Delsarte–Yudin bounds for 31 particles on the sphere S² with the attractive–repulsive power law r⁴ − 2r³

N = 31 classical particles lie on the unit sphere in ℝ³, and r is the chord between two. The energy E sums r⁴ − 2r³ over all 465 pairs, and E₀ is its minimum. Particles may coincide.

Bounds, including those on the energy's second difference in N, are rounded outwards (lower ones down, upper ones up). Gaps and the slack on the trial come from the printed bounds, and shares of the slack are rounded so that they add up.

Write r⁴ − 2r³ as f(t), with t = x·y = 1 − r²/2. The zonal polynomials of S² are P₁ = t, P₂ = (3t² − 1)/2, P₃ = (5t³ − 3t)/2, P₄ = (35t⁴ − 30t² + 3)/8, P₅ = (63t⁵ − 70t³ + 15t)/8, … By the addition theorem, each structure factor S_k = 1 + (2/31) Σ_pairs P_k(t) is a sum of squares. For h = Σ c_k P_k,
E = 480.5 c₀ − 15.5 h(1) + Σ_pairs (f − h) + 15.5 Σ_(k≥1) c_k S_k,
so E₀ ≥ 480.5 c₀ − 15.5 h(1) if h ≤ f and c₁, c₂, … ≥ 0. Numerically f = −1.07 + 0.229 P₁ + 1.14 P₂ − 0.194 P₃ − 0.0575 P₄ − 0.0234 P₅ − 0.0114 P₆ + … The negative P₃ term rules out h = f.

Linear programs find h, and interval arithmetic proves h ≤ f. The dual optimum (uncertified) gives a particle w partners at each contact point t, and its first negative S_k shows the least degree worth trying next.
degree | t (w) with w ≥ 0.01 | f(t) | lower bound | next S_k ≤ −0.002 (k ≤ 30) | seconds
1 | −0.033 (30) | −1.671 | −777 | S₂ = −14 | 0.04
2 | −0.333 (23.3), 1 (6.8) | −1.598, 0 | −575.947 | – | 0.03

The best of 300 descents puts the particles on 4 sites, to within r = 0.02: 3 sites holding 8 and 1 site holding 7. Pairs of sites lie at t = −0.352 (×3), −0.314 (×3). Its S_k start 0.067, 0.0095, 17, 8.1, 0.061, 12. Its verified energy gives −575.947 ≤ E₀ ≤ −575.543. Random positions average −496.00, so the correlation energy (the amount that the upper bound saves) is 79.54. Relative to the correlation energy, the gap is 253% at degree 1 and 0.51% at 2.

A short certificate is exactly
h = −1.19871 + 0.165 P₁ + 1.0337 P₂,
with h ≤ f proved on 19 subintervals. It has h(1) = −0.00001 against f(1) = 0, so E₀ ≥ −575.980. Its slack on the trial is 0.437. From unrounded values, the S_k supply 74.4% of that, including S₁ (39.4%) and S₂ (35.0%). The table shares out the rest, assigning the trial's pairs to the nearest local minimum of f − h.
t | P₁, P₂ | f | h | pairs | share of slack
−0.333 | −0.333, −0.334 | −1.59848 | −1.59857 | 360 | 25.4%
1 | 1, 1 | 0 | −0.00001 | 105 | 0.2%

The same h gives E₀ ≥ −0.599355N² + 0.000005N for every N.
N | lower | trial's sites × occupancy | upper
29 | −504.058 | 1×8 + 3×7 | −503.605
30 | −539.420 | 2×8 + 2×7 | −538.837
31 | −575.980 | 3×8 + 1×7 | −575.543
32 | −613.7394 | 4×8 | −613.7033
33 | −652.698 | 1×9 + 3×8 | −652.237
With the best bounds for 31, this puts E₀(32) − 2E₀(31) + E₀(30) between −2.1 and −0.6.

Must particles come close? If all pairs have r ≥ r₀, h ≤ f is only needed there, and degree 30 gives E ≥ −575.846 for r₀ = 0.02 and E ≥ −575.335 for r₀ = 0.05. The last exceeds the upper bound, so every ground state has a pair with r < 0.05.